Ground-state bootstrap of two planar rotors with dipole-like coupling

The angles φⱼ have period 2π, and nⱼ = −i ∂/∂φⱼ has no cut-off. H = n₁² + n₂² + V, with
  V = −2 cos φ₁ − 2 cos φ₂ − 1.5 cos(φ₁ + φ₂) − 0.5 cos(φ₁ − φ₂).
Bound the ground energy E₀ on both sides.

Bounds, including derived ones, are rounded outwards (lower ones down, upper ones up). Gaps and growth factors come from the printed numbers.

The ground state is invariant under (φ₁, φ₂) → (−φ₁, −φ₂) and (φ₁, φ₂) → (φ₂, φ₁). For an angle θ, write i[H, θ] = 2κm with [θ, m] = i, and V′ = i[m, V]. The stationarity of m sin tθ is the recursion 2κt⟨m cos tθ m⟩ = ⟨V′ sin tθ⟩ − ½κt³⟨cos tθ⟩. For instance, at t = 1:
  θ = φ₁ + φ₂: κ = 2, m = 0.5n₁ + 0.5n₂, V′ = sin φ₁ + sin φ₂ + 1.5 sin(φ₁ + φ₂)
    ⟨m cos θ m⟩ = (3 + 2⟨cos φ₁⟩ + 2⟨cos φ₂⟩ − 4⟨cos(φ₁ + φ₂)⟩ − 2⟨cos(2φ₁ + φ₂)⟩ − 2⟨cos(φ₁ + 2φ₂)⟩ − 3⟨cos(2φ₁ + 2φ₂)⟩)/16
  θ = φ₁: κ = 1, m = n₁, V′ = 2 sin φ₁ + 1.5 sin(φ₁ + φ₂) + 0.5 sin(φ₁ − φ₂)
    ⟨m cos θ m⟩ = 0.5 − 0.25⟨cos φ₁⟩ + 0.5⟨cos φ₂⟩ − 0.5⟨cos 2φ₁⟩ − 0.375⟨cos(2φ₁ + φ₂)⟩ − 0.125⟨cos(2φ₁ − φ₂)⟩
  θ = φ₁ − φ₂: κ = 2, m = 0.5n₁ − 0.5n₂, V′ = sin φ₁ − sin φ₂ + 0.5 sin(φ₁ − φ₂)
    ⟨m cos θ m⟩ = (1 + 2⟨cos φ₁⟩ + 2⟨cos φ₂⟩ − 4⟨cos(φ₁ − φ₂)⟩ − 2⟨cos(2φ₁ − φ₂)⟩ − 2⟨cos(φ₁ − 2φ₂)⟩ − ⟨cos(2φ₁ − 2φ₂)⟩)/16

For a real periodic F, H is the local energy ε = (H exp F)/exp F plus a positive form in the operators ∂ⱼ − ∂ⱼF. Take
  F = 0.96 cos φ₁ + 0.96 cos φ₂ + 0.24 cos(φ₁ + φ₂) + 0.07 cos(φ₁ − φ₂)
  ∂₁F = −0.96 sin φ₁ − 0.24 sin(φ₁ + φ₂) − 0.07 sin(φ₁ − φ₂)
  ∂₂F = −0.96 sin φ₂ − 0.24 sin(φ₁ + φ₂) + 0.07 sin(φ₁ − φ₂)
  ε = −0.9841 − 1.3376 cos φ₁ − 1.3376 cos φ₂ + 0.4608 cos 2φ₁ − 1.02 cos(φ₁ + φ₂) − 0.36 cos(φ₁ − φ₂) + 0.4608 cos 2φ₂ + 0.2304 cos(2φ₁ + φ₂) + 0.0672 cos(2φ₁ − φ₂) + 0.2304 cos(φ₁ + 2φ₂) + 0.0672 cos(φ₁ − 2φ₂) + 0.0576 cos(2φ₁ + 2φ₂) + 0.0049 cos(2φ₁ − 2φ₂)
A sum of squares proves ε ≥ −3.63, so E₀ ≥ −3.63. With more harmonics,
  F = 1.3 cos φ₁ + 1.3 cos φ₂ − 0.08 cos 2φ₁ + 0.22 cos(φ₁ + φ₂) + 0.06 cos(φ₁ − φ₂) − 0.08 cos 2φ₂
  ε = −1.7676 − 0.856 cos φ₁ − 0.856 cos φ₂ + 0.525 cos 2φ₁ − 1.0408 cos(φ₁ + φ₂) − 0.3096 cos(φ₁ − φ₂) + 0.525 cos 2φ₂ − 0.208 cos 3φ₁ + 0.286 cos(2φ₁ + φ₂) + 0.078 cos(2φ₁ − φ₂) + 0.286 cos(φ₁ + 2φ₂) + 0.078 cos(φ₁ − 2φ₂) − 0.208 cos 3φ₂ + 0.0128 cos 4φ₁ − 0.0352 cos(3φ₁ + φ₂) − 0.0096 cos(3φ₁ − φ₂) + 0.0484 cos(2φ₁ + 2φ₂) + 0.0036 cos(2φ₁ − 2φ₂) − 0.0352 cos(φ₁ + 3φ₂) − 0.0096 cos(φ₁ − 3φ₂) + 0.0128 cos 4φ₂
Now ε ≥ −3.481, so E₀ ≥ −3.481.

At level L, an operator O combines products of up to L of V's exponentials, and of up to L − 1 with one nⱼ. Every state has ⟨O†O⟩ ≥ 0, and the ground state is stationary and has ⟨O†[H, O]⟩ ≥ 0 too. The least and greatest ⟨H⟩ that they allow bound E₀, by exactly checked semidefinite duals. The gap is from the lower bound to the best trial energy, relative to the zero-point energy, E₀ − min V ≈ 2.61.

L | operators | lower, from ⟨O†O⟩ alone | lower | upper | gap | seconds
1 | 11 | −3.62 | −3.58 | none | 0.074 | 0.1
2 | 43 | −3.402 | −3.3899 | −2.97 | 7.2×10⁻⁴ | 0.4
3 | 99 | −3.3903 | −3.388036 | −3.358 | 6.9×10⁻⁶ | 3

Trial states give E₀ ≤ −3.369 (a product state) and E₀ ≤ −3.388018 (all |nⱼ| ≤ 15). With constraints left out at level 2:

restriction | lower | distance from the best trial energy grows by
⟨O†[H, O]⟩ ≥ 0 only at level 1, stationarity kept | −3.400 | ×6.4
no product of two exponentials | −3.3975 | ×5.0
no new operator uses φ₁ + φ₂ | −3.3915 | ×1.9
no new operator uses φ₁ or φ₂ | −3.403 | ×8.0
no new operator uses φ₁ − φ₂ | −3.3916 | ×1.9

The constraints bound other means too. The last two columns are uncertified.

mean of | certified at level 2, with ⟨H⟩ ≤ the trial energy | an optimum of ⟨O†O⟩ ≥ 0 at level 1 | product state
cos(φ₁ − φ₂) | [0.6228, 0.6261] | 0.63 | 0.66
cos(φ₁ + φ₂) | [0.6906, 0.6938] | 0.69 | 0.66
cos φ₁ | [0.8086, 0.8109] | 0.81 | 0.81
n₁² | [0.5970, 0.6044] | 0.49 | 0.60
n₁n₂ | [0.0732, 0.0755] | 0.051 | 0 within 10⁻⁴

O = −sin φ₁ + sin φ₂ + 0.1 sin(φ₁ − φ₂) has zero mean, ⟨O[H, O]⟩ ≤ 1.221 and ⟨O²⟩ ≥ 0.538, so E₁ − E₀ ≤ 2.270 (diagonalization gives 2.104). Second-order perturbation theory gives −4.63, which is provably too low. The harmonic approximation min V + ½Σω, with min V ≈ −6 and ω ≈ 2.45, 3.16, gives −3.195, which is provably too high.